Bounding an observable with 2-RDM conditions: 10 electrons in 7 orbitals of CuSH with its Cu–S bond stretched to 2.45 Å

CuSH, with its Cu–S bond stretched from 2.14 to 2.45 Å. It lies in the xy plane. Bond lengths in Å: S–H 1.34. We keep 10 electrons in 7 delocalized RHF/def2-SVP orbitals, named by their main parts, and freeze the other 36. Filled in the mean field: 1 = σ(S–H) + sp(S) + σ(Cu–S), 2 = dxy(Cu), 3 = σ(S–H) − sp(S) − σ(Cu–S), 4 = sp(S) − σ(Cu–S), 5 = pz(S). Empty: 6 = σ*(Cu–S), 7 = σ*(S–H).

H = Σ h_pq E_pq + ½ Σ (pq|rs)(E_pq E_rs − δ_qr E_ps), where E_pq = a_p†a_q + b_p†b_q, and a and b annihilate up and down electrons. Our bounds are for this finite model, defined by these rounded integrals, with h_pq = h_qp, (pq|rs) = (qp|rs) = (rs|pq) and all others zero. Repulsion integrals under 12 were replaced by their mean field. All energies are in millihartree.
h11 = −4126, h22 = −3348, h33 = −3559, h44 = −3433, h55 = −3465, h66 = −2475, h77 = −3032, h13 = 43, h14 = 64, h16 = 205, h17 = −280, h23 = 75, h24 = 21, h27 = 9, h34 = −55, h36 = −158, h37 = −197, h46 = −369
(11|11) = 506, (11|22) = 224, (11|33) = 441, (11|44) = 410, (11|55) = 443, (11|66) = 239, (11|77) = 467, (22|22) = 944, (22|33) = 258, (22|44) = 266, (22|55) = 218, (22|66) = 347, (22|77) = 203, (33|33) = 432, (33|44) = 361, (33|55) = 382, (33|66) = 232, (33|77) = 444, (44|44) = 402, (44|55) = 380, (44|66) = 250, (44|77) = 353, (55|55) = 457, (55|66) = 230, (55|77) = 379, (66|66) = 270, (66|77) = 214, (77|77) = 525
(13|13) = 111, (14|14) = 75, (15|15) = 84, (16|16) = 20, (17|17) = 68, (23|23) = 47, (34|34) = 28, (35|35) = 27, (37|37) = 104, (45|45) = 23, (46|46) = 46, (47|47) = 18, (57|57) = 20
(11|13) = 31, (11|16) = −34, (11|17) = 53, (11|23) = −49, (11|36) = 26, (11|46) = 86, (22|13) = −21, (22|14) = −45, (22|23) = 160, (22|24) = −21, (22|27) = 16, (22|34) = 27, (22|37) = 19, (22|46) = −55, (33|13) = 20, (33|16) = −27, (33|23) = −40, (33|36) = 25, (33|46) = 61, (44|13) = −27, (44|16) = −20, (44|17) = 44, (44|23) = −23, (44|36) = 16, (44|37) = 38, (44|46) = 67, (55|13) = −25, (55|14) = 13, (55|16) = −31, (55|17) = 52, (55|23) = −38, (55|27) = −12, (55|36) = 24, (55|37) = 41, (55|46) = 73, (66|13) = −18, (66|14) = −24, (66|16) = −12, (66|17) = 16, (66|23) = 26, (66|34) = 15, (66|37) = 19, (77|12) = −16, (77|13) = 82, (77|16) = −22, (77|23) = −52, (77|36) = 22, (77|37) = −66, (77|46) = 68, (77|47) = 13
(12|13) = −24, (12|37) = 17, (13|27) = 16, (13|37) = −80, (13|47) = 12, (14|16) = 28, (14|34) = −28, (14|46) = 17, (14|47) = 21, (15|35) = −26, (15|57) = 25, (17|37) = 38, (17|46) = 19, (23|46) = −26, (27|37) = −21

We want two-sided bounds on A = s3, the probability that orbital 3 is singly occupied, in the lowest singlet. Which conditions matter for it? The variational 2-RDM (two-electron reduced density matrix) lower bound, or bootstrap, is a semidefinite program. Its unknowns are the one- and two-body moments (expectation values), and it minimizes ⟨H⟩ under conditions that the true state meets. The moments that it finds, the minimizer, need not be those of any state. They can be taken real, and averaged over spin rotations and the changes of orbitals' signs that leave H unchanged. We start with the sum rules ⟨N⟩ = 10, ⟨E_pq N⟩ = 10⟨E_pq⟩ and ⟨S²⟩ = 0, and with ⟨O†O⟩ ≥ 0 for every O that removes two electrons (the P condition), adds two (Q) or moves one (G). To bound A, we minimize ⟨A⟩ or ⟨−A⟩ instead, with the ceiling ⟨H⟩ ≤ −20399.67, which is just above the energy of multireference CISD (up to two electrons moved from 2222200 or 2220220). We build several such CI states with the help of the exact eigenvector, and pick one with a small error. At each step we try further conditions, going on to larger ones, up to a limit, if none gains much. We shortlist them by their results, and from that list keep the cheapest that narrows the range at least half as much as the best. Tables also give the gain in the energy bound.

For orbital 1, say, α1 = a1†a1, β1 = b1†b1, α1′ = 1 − α1, n1 = E11, m1 = 2 − n1, S1 is its spin, and z1, s1 and d1 project on zero, single and double occupation. A configuration lists the number of electrons in each orbital. We compare with a trial state, here the lowest singlet eigenvector, at −20399.751. Its main configurations, with their weights rounded down, are 2222200 97.6%, 2220220 0.87%, 2202202 0.78%, 2221210 0.20%, 1212202 0.18%, 0222202 0.09%. Numbers are computed in floating point unless they are called proved. Proved bounds are rounded outwards. Unproved energies and gains can be off by 1 in their last digit, as we round them so that they add up. Working uses the printed numbers, an expectation value given without working uses the unrounded moments, and a 0 may be a small number rounded.

The trial state has ⟨A⟩ = 0.00257. Adding λA to H, made Hermitian, would change its energy by λ⟨A⟩ − ½χλ² to second order, with χ = 0.00346 per hartree. So actual states with a small extra energy g can shift ⟨A⟩ by about √(2χg). P, Q and G bound the energy by −20400.659, which is g = 0.989 below the ceiling, and that suggests a range of ±0.00262. Diagonalizing H + λA for all λ shows that actual singlet states within that g shift it by −0.00194 and +0.00450 at most.

Step 1. The range is 0.00050 to 0.00952, a width of 0.00902. We always look at the end that is further from the trial state's value. Here that is the upper end, the minimizer of ⟨−A⟩. We show a few of the moments, rounded, in units of 10⁻⁵. We mostly pick ones that differ a lot from the trial state's, or that A or a test below depends on.
moment | meaning | trial state | minimizer
d7 | σ*(S–H) doubly occupied | 1184 | 1385
s3 | orbital 3 singly occupied | 257 | 952
m2n6 | holes in dxy(Cu) times electrons in σ*(Cu–S) | 3 | 466
n6n7 | electrons in σ*(Cu–S) times electrons in σ*(S–H) | 142 | 1637
S3·S6 | spin correlation of orbital 3 and σ*(Cu–S) | −1 | −511
E61² | a pair from orbital 1 to σ*(Cu–S) | −1866 | −4828
E72E73 | electrons from dxy(Cu) to σ*(S–H) and from orbital 3 to σ*(S–H) | 3356 | 4759
Against the trial state, the minimizer changes the terms of H that move no electrons by +4.96. Among the others, it saves most on moving a pair from orbital 1 to σ*(Cu–S) (−0.59), then two electrons from dxy(Cu) and orbital 3 to σ*(S–H) (−0.59), then a pair from orbital 1 to σ*(S–H) (−0.56).
With K = n6 + n7 electrons excited, ⟨K(K − 1)⟩/⟨K⟩ would be 1 for double excitations alone. It is 0.98 in the trial state and 1.35 in the minimizer, whose excitations come in larger bunches.

In the first two steps we search separately for broken equations ⟨[H, E_pq]⟩ = 0, and may reserve a numbered test for one of them, even if other kinds of test promise more. To find the other numbered tests, we scan thousands of simple inequalities at the minimizer, and pick a few that it breaks, favouring short ones with a large estimated gain.

(1) An eigenstate's energy doesn't change to first order when orbital 3 is rotated into dxy(Cu), so ⟨[H, E23]⟩ = 0. We write out the commutator's largest terms, with the moments as plain numbers, and add the others last.
⟨[H, E23]⟩ = ⟨−104 E72E73 − 21 E73² − 241 E32n7 + 41.5 m3n7 − 80 z3 − 400 S2·S3 − 104 E72E37 + …⟩ = −104(0.04759) − 21(−0.17828) − 241(0.00795) + 41.5(0.04254) − 80(0.00817) − 400(−0.00117) − 104(−0.004) + (−0.037) ≈ −1.163, which is impossible.

(2) The spin of orbital 3 can couple to σ*(S–H) only while that holds one electron, and S3·S7 is −¾ in a singlet and ¼ in a triplet. So S3·S7 ≤ ¼ s7.
⟨¼ s7 − S3·S7⟩ = ¼(43) − 30 = −19.25, which is impossible. The trial state gives 26.5.

(3) An odd number of electrons in dxy(Cu) and σ*(Cu–S) leaves a net spin. With Y = m2 − n6 + 1 and T = S2 + 2 S4 + S6, Y + 2Tz is odd, so its square is at least 1, and averaging over rotations gives 3Y² + 4T² ≥ 3.
⟨Y²⟩ = ⟨1 + 3 m2 − n6 + 2 z2 + 2 d6 − 2 m2n6⟩ = 100000 + 3(289) − 3252 + 2(6) + 2(1066) − 2(466) = 98827
⟨T²⟩ = ⟨¾ s2 + 3 s4 + ¾ s6 + 4 S2·S4 + 2 S2·S6 + 4 S4·S6⟩ = ¾(278) + 3(366) + ¾(1120) + 4(−59) + 2(20) + 4(−297) = 762.5
⟨3Y² + 4T² − 3⟩ = 3(98827) + 4(762.5) − 300000 = −469, which is impossible. The trial state gives 795.

Erdahl's T1 condition is ⟨O†O + OO†⟩ ≥ 0 for any sum O of products of three annihilators. The three-body terms cancel. T2 is like T1, but for products of a creator followed by two annihilators. T2′ extends T2 by letting each of its two squares add its own single annihilators, on any of the same orbitals, to O. Braces limit O to some orbitals. Three sets in braces give the orbitals for each of O's three factors. Doublet or quartet limits O to that spin. We can ask that a few orbitals have a positive reduced density matrix, with only the electron numbers and spins that the other orbitals can complete. Its higher moments are new unknowns, shared with any other condition on those orbitals. A triangle inequality says that the probabilities of an occupation pattern on three spin orbitals and of its opposite have a nonnegative sum. The Brillouin conditions are ⟨[H, E_pq]⟩ = 0, which holds in any eigenstate.
A condition's cost is its number of Lagrange multipliers: one for an equation or inequality, and r(r + 1)/2 for each spin block with r rows, which makes 3724 for P, Q and G.
To search for good orbitals for a type of condition, we estimate the gains of many choices for the end that we look at, solve with up to three of the most promising, and list the best for that end. Other candidates may just take the orbitals of a numbered test. In all we solve with 15 conditions, and list 10.
condition | cost | energy gain | least ⟨A⟩ | greatest ⟨A⟩ | width
(1) alone | 1 | 0.000 | 0.00055 | 0.00931 | 0.00876
density matrix of {3,7} | 15 | 0.000 | 0.00050 | 0.00947 | 0.00897
Brillouin conditions | 21 | 0.000 | 0.00071 | 0.00916 | 0.00845
T1 on {1,3,7} | 37 | 0.000 | 0.00050 | 0.00943 | 0.00893
(2) for every choice of orbitals | 42 | 0.004 | 0.00051 | 0.00949 | 0.00898
T2′ on {4,6} | 81 | 0.016 | 0.00050 | 0.00948 | 0.00898
density matrix of {2,4,6} | 91 | 0.037 | 0.00053 | 0.00923 | 0.00870
quartet T2 on {3,4,6,7}†{1,6,7}{3,6,7} | 300 | 0.112 | 0.00066 | 0.00814 | 0.00748
T2′ on {1,6}†{7}{1,2,3,6} | 387 | 0.020 | 0.00050 | 0.00873 | 0.00823
all triangle inequalities | 728 | 0.013 | 0.00050 | 0.00950 | 0.00900
The Brillouin conditions close 0% of the energy gap, and 6% of the range. We keep quartet T2 on {3,4,6,7}†{1,6,7}{3,6,7}.

Step 2. We look at the upper end, the minimizer of ⟨−A⟩.
moment | meaning | trial state | minimizer
s3 | orbital 3 singly occupied | 257 | 814
z4 | orbital 4 empty | 909 | 958
m3n6 | holes in orbital 3 times electrons in σ*(Cu–S) | 63 | 1035
S3·S6 | spin correlation of orbital 3 and σ*(Cu–S) | −1 | −303
E72E73 | electrons from dxy(Cu) to σ*(S–H) and from orbital 3 to σ*(S–H) | 3356 | 5097
⟨K(K − 1)⟩/⟨K⟩ is 1.23, against 0.98 in the trial state.

(4) This tests the amplitude for moving an electron from orbital 3 to σ*(Cu–S) with the T2 operators u = b4†a4a6, v = b6†a3a6 and w = b6†a4a6, writing (u,v) for ⟨u†v + vu†⟩.
(u,u) = ⟨α4β4′α6 + α4′β4α6′⟩ = ⟨½ m4 − z4 + ⅔ S4·S6⟩ = ½(2272) − 958 + ⅔(−279) = −8, which is already impossible
(v,v) = ⟨α3α6β6′ + α3′α6′β6⟩ = ⟨½ n6 − d6 + ⅔ S3·S6⟩ = ½(2900) − 1058 + ⅔(−303) = 190
(w,w) = ⟨α4α6β6′ + α4′α6′β6⟩ = ⟨½ n6 − d6 + ⅔ S4·S6⟩ = ½(2900) − 1058 + ⅔(−279) = 206
(u,v) = ⟨−a4†b6†b4a3⟩ = ⟨⅙ E63m4 − ⅓ E64E43⟩ = ⅙(49) − ⅓(−112) = 45.5
(u,w) = ⟨b6†b4α4′ − b6†b4α6⟩ = ⟨−½ E64n6 + ½ E64m4⟩ = −½(801) + ½(716) = −42.5
(v,w) = ⟨a4†a3α6 − a4†a3β6⟩ = ⟨−⅙ E43n6 − ⅓ E63E46⟩ = −⅙(−347) − ⅓(156) ≈ 5.8
For O = 5u − v + w, (O,O) = 25(−8) + 190 + 206 − 10(45.5) + 10(−42.5) − 2(5.8) ≈ −696, which is impossible. The trial state gives 83.

(5) An odd number of electrons in σ*(Cu–S) leaves a net spin. With Y = n6 − 1 and T = 2 S4 + S6, Y + 2Tz is odd, so 3Y² + 4T² ≥ 3.
⟨Y²⟩ = ⟨1 − n6 + 2 d6⟩ = 100000 − 2900 + 2(1058) = 99216
⟨T²⟩ = ⟨3 s4 + ¾ s6 + 4 S4·S6⟩ = 3(356) + ¾(784) + 4(−279) = 540
⟨3Y² + 4T² − 3⟩ = 3(99216) + 4(540) − 300000 = −192, which is impossible. The trial state gives 105.

We solve with 14 conditions, and list 9.
condition | cost | energy gain | least ⟨A⟩ | greatest ⟨A⟩ | width
(5) alone | 1 | 0.005 | 0.00067 | 0.00813 | 0.00746
density matrix of {4,6} | 15 | 0.013 | 0.00067 | 0.00810 | 0.00743
Brillouin conditions | 21 | 0.004 | 0.00091 | 0.00760 | 0.00669
T2 on {4}†{1,6,7}{3,4,6} | 189 | 0.038 | 0.00070 | 0.00796 | 0.00726
(4) for every choice of orbitals | 210 | 0.018 | 0.00067 | 0.00804 | 0.00737
density matrices of {1,3,7}, {1,4,6} and {3,4,6} | 273 | 0.103 | 0.00078 | 0.00757 | 0.00679
T2 on {3,4,6} | 423 | 0.024 | 0.00067 | 0.00802 | 0.00735
quartet T2 on {1,3,7}†{1,4,6,7}{3,4,6,7} | 465 | 0.259 | 0.00095 | 0.00706 | 0.00611
density matrix of {1,3,4,7} | 507 | 0.359 | 0.00106 | 0.00599 | 0.00493
We keep quartet T2 on {1,3,7}†{1,4,6,7}{3,4,6,7}.

Step 3. We look at the upper end, the minimizer of ⟨−A⟩.
moment | meaning | trial state | minimizer
s3 | orbital 3 singly occupied | 257 | 706
z4 | orbital 4 empty | 909 | 965
z5 | pz(S) empty | 28 | 54
S3·S6 | spin correlation of orbital 3 and σ*(Cu–S) | −1 | −234
E71E73 | electrons from orbital 1 to σ*(S–H) and from orbital 3 to σ*(S–H) | −6133 | −7103
⟨K(K − 1)⟩/⟨K⟩ is 1.25, against 0.98 in the trial state.

(6) The spin of pz(S) can't pair fully with σ*(Cu–S) and σ*(S–H) at once. They have spin j ≤ 1, and its product with a spin ½ is at least −(j + 1)/2. So S5·(S6 + S7) ≥ −s5.
⟨s5 + S5·S6 + S5·S7⟩ = 7 + (−17) + (−4) = −14, which is impossible. The trial state gives 0.

(7) Let T = S4 + S5 + S6, the spin of orbital 4, pz(S) and σ*(Cu–S), and X = s6 − s4 − s5. If just 6 is singly occupied, X = 1 and a spin is left over, so T² ≥ ¾. Otherwise X ≤ 0. So T² ≥ ¾X.
⟨T² − ¾X⟩ = ⟨(3/2) s4 + (3/2) s5 + 2 S4·S5 + 2 S4·S6 + 2 S5·S6⟩ = (3/2)(338) + (3/2)(7) + 2(5) + 2(−270) + 2(−17) = −46.5, which is impossible. The trial state gives 13.1.

We solve with 32 conditions, and list 10. From a long list like this one we also drop some at random, but never the best of all for that end.
condition | cost | energy gain | least ⟨A⟩ | greatest ⟨A⟩ | width
(6) alone | 1 | 0.008 | 0.00096 | 0.00704 | 0.00608
(7) alone | 1 | 0.017 | 0.00097 | 0.00702 | 0.00605
Brillouin conditions | 21 | 0.004 | 0.00121 | 0.00654 | 0.00533
quartet T2 on {3,4,6}†{2,4,6}{3,4,6} | 171 | 0.049 | 0.00099 | 0.00673 | 0.00574
T2 on {3,4,7}†{4}{1,2,3,6} | 378 | 0.041 | 0.00099 | 0.00688 | 0.00589
T1 on {1,3}{3,6,7}{1,2,4,6,7} | 925 | 0.015 | 0.00096 | 0.00691 | 0.00595
T1 on {1,3,4,6,7}{1,3,4,6,7}{2,3,4,6,7} | 2355 | 0.116 | 0.00105 | 0.00640 | 0.00535
T1 on {1,2,3,4,5,7} | 2695 | 0.158 | 0.00111 | 0.00608 | 0.00497
T2 on {1,3,4,6,7}†{1,4,7}{3,6,7} | 4475 | 0.119 | 0.00107 | 0.00638 | 0.00531
T1 on {1,4,6,7}{3,4,5,7}{1,2,3,5,6,7} | 5026 | 0.204 | 0.00117 | 0.00573 | 0.00456
We keep the Brillouin conditions.

Step 4. We look at the upper end, the minimizer of ⟨−A⟩.
moment | meaning | trial state | minimizer
s3 | orbital 3 singly occupied | 257 | 654
z4 | orbital 4 empty | 909 | 967
z5 | pz(S) empty | 28 | 54
S3·S6 | spin correlation of orbital 3 and σ*(Cu–S) | −1 | −227
E73² | a pair from orbital 3 to σ*(S–H) | −17764 | −18494
⟨K(K − 1)⟩/⟨K⟩ is 1.23, against 0.98 in the trial state.

(8) The spin of σ*(Cu–S) can couple to pz(S) only while that holds one electron. So S5·S6 ≥ −¾ s5.
⟨¾ s5 + S5·S6⟩ = ¾(6) + (−15) = −10.5, which is impossible. The trial state gives 0.

(9) W = 8 S4·S6 + 3 S2·S4 vanishes unless orbital 4 has an unpaired electron. If only orbital 6 has one too, W ≥ −6, and if only 2 has, W ≥ −9/4. If both have, W is 11/4 in the quartet and −25/4 or ¾ in the doublets. So W ≥ −(25/4) s4.
⟨(25/4) s4 + 8 S4·S6 + 3 S2·S4⟩ = (25/4)(340) + 8(−275) + 3(−17) = −126, which is impossible. The trial state gives 128.

We solve with 24 conditions, and list 10.
condition | cost | energy gain | least ⟨A⟩ | greatest ⟨A⟩ | width
(9) alone | 1 | 0.009 | 0.00122 | 0.00652 | 0.00530
density matrix of {5,6} | 15 | 0.009 | 0.00123 | 0.00653 | 0.00530
(8) for every choice of orbitals | 42 | 0.025 | 0.00124 | 0.00649 | 0.00525
(9) for every choice of orbitals | 210 | 0.019 | 0.00124 | 0.00650 | 0.00526
T1 on {2,3,4,6} | 220 | 0.010 | 0.00122 | 0.00654 | 0.00532
T2′ on {1,4,6}†{4,6}{2,3,4} | 1066 | 0.049 | 0.00126 | 0.00630 | 0.00504
T1 on {1,7}{1,2,3,4,6}{2,3,4,6,7} | 1411 | 0.020 | 0.00123 | 0.00634 | 0.00511
T1 on {1,2,3,4,5,7} | 2695 | 0.158 | 0.00138 | 0.00561 | 0.00423
quartet T2 on {1,2,3,4,7}†{1,3,4,6,7}{2,3,4,6,7} | 2850 | 0.319 | 0.00174 | 0.00490 | 0.00316
T2′ on {1,2,3,7} | 2928 | 0.058 | 0.00138 | 0.00609 | 0.00471
We keep T1 on {1,2,3,4,5,7}.

Step 5. We look at the upper end, the minimizer of ⟨−A⟩.
moment | meaning | trial state | minimizer
s3 | orbital 3 singly occupied | 257 | 561
z5 | pz(S) empty | 28 | 45
n6n7 | electrons in σ*(Cu–S) times electrons in σ*(S–H) | 142 | 767
S3·S6 | spin correlation of orbital 3 and σ*(Cu–S) | −1 | −186
E73² | a pair from orbital 3 to σ*(S–H) | −17764 | −18512
⟨K(K − 1)⟩/⟨K⟩ is 1.15, against 0.98 in the trial state.

(10) W = S5·S6 − S1·S5 vanishes unless pz(S) has an unpaired electron. If only orbital 6 has one too, W ≥ −¾, and if only 1 has, W ≥ −¼. If both have, W is 0 in the quartet and ±½√3 in the doublets. So, rounding down, W ≥ −⅞ s5.
⟨⅞ s5 + S5·S6 − S1·S5⟩ = ⅞(5) + (−15) − 2 ≈ −12.6, which is impossible. The trial state gives 0.

We solve with 22 conditions, and list 10.
condition | cost | energy gain | least ⟨A⟩ | greatest ⟨A⟩ | width
(10) alone | 1 | 0.009 | 0.00140 | 0.00558 | 0.00418
density matrix of {1,5,6} | 91 | 0.010 | 0.00141 | 0.00558 | 0.00417
density matrix of {2,3,4,6} | 507 | 0.119 | 0.00156 | 0.00464 | 0.00308
T2′ on {4,6}†{2,6}{3,4,6} | 520 | 0.044 | 0.00142 | 0.00529 | 0.00387
all triangle inequalities | 728 | 0.017 | 0.00141 | 0.00553 | 0.00412
quartet T2 on {1,4,6}†{1,3,4,6,7}{2,3,4,6,7} | 1035 | 0.118 | 0.00153 | 0.00508 | 0.00355
quartet T2 on {4,5,6}†{1,3,4,5,6,7}{2,3,4,5,6,7} | 2016 | 0.108 | 0.00154 | 0.00509 | 0.00355
T1 on {2,3,7}{1,2,4,6,7}{1,3,4,6,7} | 2143 | 0.064 | 0.00145 | 0.00530 | 0.00385
T1 on {1,2,3,4,6,7} | 2695 | 0.077 | 0.00146 | 0.00528 | 0.00382
all of T1 | 6958 | 0.180 | 0.00161 | 0.00482 | 0.00321
We keep the density matrix of {2,3,4,6}.

Step 6. We look at the upper end, the minimizer of ⟨−A⟩.
moment | meaning | trial state | minimizer
m3 | holes in orbital 3 | 1861 | 2217
s3 | orbital 3 singly occupied | 257 | 464
S3·S6 | spin correlation of orbital 3 and σ*(Cu–S) | −1 | −110
S5·S6 | spin correlation of pz(S) and σ*(Cu–S) | 0 | −21
E73² | a pair from orbital 3 to σ*(S–H) | −17764 | −18543

(11) W = 2 S5·S6 + S5·S7 vanishes unless pz(S) has an unpaired electron. If only orbital 6 has one too, W ≥ −3/2, and if only 7 has, W ≥ −¾. If both have, W is ¾ in the quartet and −¾ ± ½√3 in the doublets. So, rounding down, W ≥ −(13/8) s5.
⟨(13/8) s5 + 2 S5·S6 + S5·S7⟩ = (13/8)(10) + 2(−21) + (−2) = −27.75, which is impossible. The trial state gives 0.

We solve with 11 conditions, and list 7.
condition | cost | energy gain | least ⟨A⟩ | greatest ⟨A⟩ | width
(11) alone | 1 | 0.005 | 0.00157 | 0.00461 | 0.00304
density matrix of {1,3,4,7} | 507 | 0.072 | 0.00169 | 0.00425 | 0.00256
doublet T1 on {1,2,4,6}{1,3,4,6,7}{2,3,4,6,7} | 2346 | 0.023 | 0.00158 | 0.00458 | 0.00300
T2′ on {1,3,4,7} | 2928 | 0.008 | 0.00158 | 0.00458 | 0.00300
quartet T2 on {1,2,3,4,5,6,7}†{1,4,6}{2,3,4,5,6,7} | 5565 | 0.133 | 0.00181 | 0.00400 | 0.00219
doublet T1 | 6328 | 0.108 | 0.00173 | 0.00420 | 0.00247
all of T1 | 6958 | 0.108 | 0.00173 | 0.00420 | 0.00247
We keep the density matrix of {1,3,4,7}.

For comparison, we add whole conditions to P, Q and G in place of ours.
condition | cost | energy gap | width | width with the Brillouin conditions too
all of T1 | 6958 | 0.322 | 0.00472 | 0.00416
all of T2′ | 74781 | 0.009 | 0.00162 | 0.00115

For the conditions that we kept, the Lagrange multipliers write A and −A as constants plus terms with nonnegative expectation values (sum-of-squares certificates, too long to print). Rounding them and the trial state, checking in exact arithmetic and rounding the result outwards proves 0.00169 ≤ ⟨A⟩ ≤ 0.00425.